Two-electron density-matrix bounds for trifluoroethylene (C₂HF₃) with C2–F2 at 2.2 Å, (10e, 9o)

The model geometry is planar Cs, with these bond lengths in Å: C1–F1 1.33; C1–C2 1.32; C2–F2 1.32; C2–F3 1.32; C1–H 1.08. Angles: F1–C1–C2 122°, F2–C2–C1 127°, F3–C2–C1 122°, H–C1–C2 123°. Dihedral: F1–C1–C2–F2 0°. From there C2–F2 is set to 2.2 Å, the pieces moving rigidly. H is the Coulomb Hamiltonian of 10 electrons in the 9 natural orbitals of a ¹A′ CASSCF/6-31G solution, with 15 inner orbitals (13 a′, 2 a″) kept full. This finite model is defined by its integrals in double precision, and its lower bounds say nothing about the continuum.

Orbitals (Cs labels; main atomic weights):
1 (a″): F1 2pπ
2 (a′): σ(C1–C2); C1 2p 30%, C2 2s 24%, C2 2p 22%
3 (a′): σ(C1–F1); F1 2p 67%, C1 2p 26%
4 (a″): π(C1–C2); C2 2p 50%, C1 2p 46%
5 (a′): σ(C2–F2); F2 2p 60%, C2 2p 27%
6 (a′): σ*(C2–F2); F2 2p 40%, C2 2p 37%
7 (a″): π*(C1–C2); C1 2p 48%, C2 2p 46%
8 (a′): σ*(C1–F1); C1 2p 32%, C1 2s 27%, F1 2p 23%
9 (a′): σ*(C1–C2); C1 2p 37%, C2 2p 24%, C2 2s 20%

The determinant Φ with occupations |222220000⟩ lies at −374.2493 hartree. E is H's lowest singlet eigenvalue, in millihartree (mEh) from there, and −E will be called the correlation energy. How closely does each positivity condition bound E, and what does it forbid?

Energy bounds are rounded outwards (lower ones down, upper ones up). The gaps and percentages that follow come from the printed numbers, and are rounded down where marked ≥.

⟨H⟩ is linear in the one- and two-electron density matrices (the moments), so its minimum under conditions that every state obeys is a lower bound, here certified in interval arithmetic. The minimizing moments are called the optimum. With annihilators a, occupations n = a†a and their total N, ⟨B†B⟩ ≥ 0 for any linear combination B of monomials aa (D), a†a† (Q) or a†a (G). For aaa (T1) or a†aa (T2), the three-electron terms cancel in ⟨B†B + BB†⟩ ≥ 0. The moments are spin-invariant, and obey the sum rules ⟨X(N − 10)⟩ = ⟨XS_z⟩ = 0 for X = 1 or a†a. So the 10 electrons form 15 singlet and 30 triplet pairs, and the 8 holes 10 and 18. The 918 distinct moments fill blocks of these sizes.
operators | A′ | A″
D, Q, spin 0 | 27 | 18
D, Q, spin 1 | 18 | 18
G, spin 0 | 45 | 36
G, spin 1 | 45 | 36
T1, spin 1/2 | 124 | 116
T1, spin 3/2 | 38 | 46
T2, spin 1/2 | 378 | 351
T2, spin 3/2 | 162 | 162

H couples Φ by V = 248 mEh to a function with occupations |222202000⟩ that lies Δ = 421 above it, so those two alone reach about Δ/2 − √(V² + Δ²/4) = −115. Full CI (2,688 ¹A′ functions) gives a state Ψ with the leading weights |222220000⟩ 0.763, |222202000⟩ 0.160, |222020200⟩ 0.028, |222111100⟩ 0.0094, |220220020⟩ 0.0069, |222002200⟩ 0.0062 and occupations 1.995, 1.982, 1.972, 1.906, 1.646, 0.356, 0.098, 0.030, 0.016. Ψ proves E ≤ −217.468 and is numerically exact, so a lower bound's gap to that is its own slack. Among cheaper upper bounds, CISD (123 functions) gives −192, CISDT (545 functions) gives −195 and CISDTQ (1,401 functions) gives −216.50.

In the ladder, Pauli caps each spin orbital at one electron. An eigenvalue is the least value of a condition's mean square over B with coefficients of norm 1, and the last column has those below −10⁻⁵ of the next two conditions, at each optimum.
conditions | E ≥ | gap | gap over −E | seconds | eigenvalues
D | −9732 | 9514.532 | 4375% | 0.6 | Q −4.0, G −20
D+Pauli | −6899 | 6681.532 | 3072% | 0.6 | Q −1.0, G −7.6
DQ | −1317 | 1099.532 | 506% | 0.7 | G −2.5, T1 −0.48
DG | −252.5 | 35.032 | 16% | 0.9 | Q −0.10, T1 −0.10
DQG | −233.87 | 16.402 | 7.5% | 1.5 | T1 −0.014, T2 −0.022
DQG+T1 | −224.06 | 6.592 | 3.0% | 3.8 | T2 −0.0045
DQG+T2 | −218.213 | 0.745 | 0.34% | 33 | T1 −0.00007
DQG+T1+T2 | −218.203 | 0.735 | 0.34% | 30 | –

D alone lets orbital 2 [σ(C1–C2)] hold 4.51 electrons, and Pauli closes 30% of the D gap.

The D+Pauli optimum violates Q, for example on orbital 2 [σ(C1–C2)]. For B = a†₂↑a†₂↓, B†B = (1−n₂↑)(1−n₂↓) = 1 − n₂↑ − n₂↓ + n₂↑n₂↓ has the mean 0.003 in Ψ, but −0.938 in that optimum. In all, Q closes 84% of the D+Pauli gap. Imposing this inequality alone gives E ≥ −6707, or 3.4% of the gain from Q.

The DQ optimum violates G, for example on orbitals 1 [F1 2pπ], 2 [σ(C1–C2)] and 9 [σ*(C1–C2)]. Take B₁ = a†₉↑a₁↓ and B₂ = a†₂↑a₁↓.
rounded mean of | Ψ | DQ
B₁†B₁ = n₁↓(1−n₉↑) = n₁↓ − n₁↓n₉↑ | 0.990 | 0.059
B₂†B₂ = n₁↓(1−n₂↑) = n₁↓ − n₁↓n₂↑ | 0.009 | −0.175
B₁†B₂ = −n₁↓a†₂↑a₉↑ | 0.000 | 0.534
The last column's −0.175 for B₂ is already impossible, and the cross term makes it worse. For B = B₁ − B₂, ⟨B†B⟩ = 0.059 − 0.175 − 2×0.534 = −1.184, against 0.999 in Ψ. In all, G closes 99% of the DQ gap. Imposing this 2×2 block alone gives E ≥ −1304, or 1.2% of the gain from G. All of G on these 3 orbitals gives E ≥ −1290, or 2.5% of that gain.

The DG optimum violates Q, for example on orbitals 5 [σ(C2–F2)] and 6 [σ*(C2–F2)]. Take B₁ = a†₆↑a†₆↓ and B₂ = a†₅↑a†₅↓.
rounded mean of | Ψ | DG
B₁†B₁ = (1−n₆↑)(1−n₆↓) = 1 − n₆↑ − n₆↓ + n₆↑n₆↓ | 0.816 | 0.753
B₂†B₂ = (1−n₅↑)(1−n₅↓) = 1 − n₅↑ − n₅↓ + n₅↑n₅↓ | 0.171 | 0.145
B₁†B₂ = a₆↓a₆↑a†₅↑a†₅↓ = a†₅↑a†₅↓a₆↓a₆↑ | −0.373 | −0.376
In the last column the cross term's size exceeds the Cauchy–Schwarz limit √(0.753×0.145) = 0.330. For B = B₁ + 2B₂, ⟨B†B⟩ = 0.753 + 4×0.145 − 4×0.376 = −0.171, against 0.008 in Ψ. In all, Q closes 53% of the DG gap. Imposing this 2×2 block alone gives E ≥ −249.3, or 17% of the gain from Q. All of Q on these 2 orbitals gives E ≥ −244.0, or 46% of that gain.

The DQG optimum violates T1, for example on orbitals 4 [π(C1–C2)], 5 [σ(C2–F2)], 6 [σ*(C2–F2)] and 7 [π*(C1–C2)]. Take B₁ = a₆↓a₆↑a₄↑ and B₂ = a₇↓a₆↑a₅↑ (braces are anticommutators).
rounded mean of | Ψ | DQG
{B₁†, B₁} = n₄↑n₆↑n₆↓ + (1−n₄↑)(1−n₆↑)(1−n₆↓) = 1 − n₄↑ − n₆↑ − n₆↓ + n₄↑n₆↑ + n₄↑n₆↓ + n₆↑n₆↓ | 0.197 | 0.194
{B₂†, B₂} = n₅↑n₆↑n₇↓ + (1−n₅↑)(1−n₆↑)(1−n₇↓) | 0.007 | 0.006
{B₁†, B₂} = [n₆↑ + (1−n₆↑)]a†₄↑a†₆↓a₇↓a₅↑ = a†₄↑a†₆↓a₇↓a₅↑ | −0.032 | −0.047
In the last column the cross term's size exceeds the Cauchy–Schwarz limit √(0.194×0.006) = 0.034. For B = B₁ + 3B₂, ⟨B†B + BB†⟩ = 0.194 + 9×0.006 − 6×0.047 = −0.034, against 0.068 in Ψ. In all, T1 closes 60% of the DQG gap. Imposing this 2×2 block alone gives E ≥ −233.63, or 2.4% of the gain from T1. All of T1 on these 4 orbitals gives E ≥ −232.65, or 12% of that gain.

The DQG optimum violates T2, for example on orbitals 4 [π(C1–C2)], 5 [σ(C2–F2)], 6 [σ*(C2–F2)] and 7 [π*(C1–C2)]. Take B₁ = a†₅↓a₆↓a₄↑ and B₂ = a†₅↓a₇↓a₅↑.
rounded mean of | Ψ | DQG
{B₁†, B₁} = n₄↑(1−n₅↓)n₆↓ + (1−n₄↑)n₅↓(1−n₆↓) = n₅↓ − n₄↑n₅↓ + n₄↑n₆↓ − n₅↓n₆↓ | 0.198 | 0.200
{B₂†, B₂} = n₅↑(1−n₅↓)n₇↓ + (1−n₅↑)n₅↓(1−n₇↓) | 0.007 | 0.003
{B₁†, B₂} = [(1−n₅↓) + n₅↓]a†₄↑a†₆↓a₇↓a₅↑ = a†₄↑a†₆↓a₇↓a₅↑ | −0.032 | −0.047
In the last column the cross term's size exceeds the Cauchy–Schwarz limit √(0.200×0.003) = 0.024. For B = B₁ + 3B₂, ⟨B†B + BB†⟩ = 0.200 + 9×0.003 − 6×0.047 = −0.055, against 0.069 in Ψ. In all, T2 closes 95% of the DQG gap. Imposing this 2×2 block alone gives E ≥ −233.42, or 2.9% of the gain from T2. All of T2 on these 4 orbitals gives E ≥ −231.91, or 13% of that gain.

The DQG+T1 optimum violates T2, for example on orbitals 4 [π(C1–C2)] and 5 [σ(C2–F2)]. For B = a†₅↓a₅↑a₄↑, {B†, B} = n₄↑n₅↑(1−n₅↓) + (1−n₄↑)(1−n₅↑)n₅↓ = n₅↓ + n₄↑n₅↑ − n₄↑n₅↓ − n₅↑n₅↓ has the mean 0.0014 in Ψ, but −0.0004 in that optimum. In all, T2 closes 89% of the DQG+T1 gap. Imposing this inequality alone gains next to nothing. All of T2 on these 2 orbitals gains next to nothing.

The optima's moments, here and above, are uncertified. In this selection, n with no arrow counts both spins, and S is an orbital's spin.
rounded mean of | Ψ | DQG+T1+T2 | DQG+T1 | DQG | DQ
n₁ | 1.995 | 1.995 | 1.992 | 1.991 | 1.236
n₂ | 1.982 | 1.981 | 1.980 | 1.977 | 1.405
n₃ | 1.972 | 1.971 | 1.970 | 1.968 | 1.659
n₄ | 1.906 | 1.905 | 1.895 | 1.878 | 1.331
n₅ | 1.646 | 1.646 | 1.647 | 1.647 | 1.056
n₆ | 0.356 | 0.356 | 0.364 | 0.372 | 1.013
n₇ | 0.098 | 0.099 | 0.102 | 0.113 | 0.847
n₈ | 0.030 | 0.030 | 0.034 | 0.034 | 0.799
n₉ | 0.016 | 0.016 | 0.017 | 0.020 | 0.654
a†₆↑a†₆↓a₅↓a₅↑ | −0.373 | −0.372 | −0.371 | −0.372 | −0.039
a†₇↑a†₇↓a₄↓a₄↑ | −0.182 | −0.183 | −0.185 | −0.192 | −0.128
a†₈↑a†₈↓a₃↓a₃↑ | −0.093 | −0.093 | −0.095 | −0.096 | −0.051
S₆·S₇ | −0.007 | −0.008 | −0.008 | −0.009 | −0.179
S₄·S₅ | −0.006 | −0.007 | −0.009 | −0.008 | −0.021

So −218.203 ≤ E ≤ −217.468. CISD provably holds at least 192/233.87 ≥ 82.0% of the correlation energy by DQG, and 192/218.203 ≥ 87.9% by DQG+T1+T2.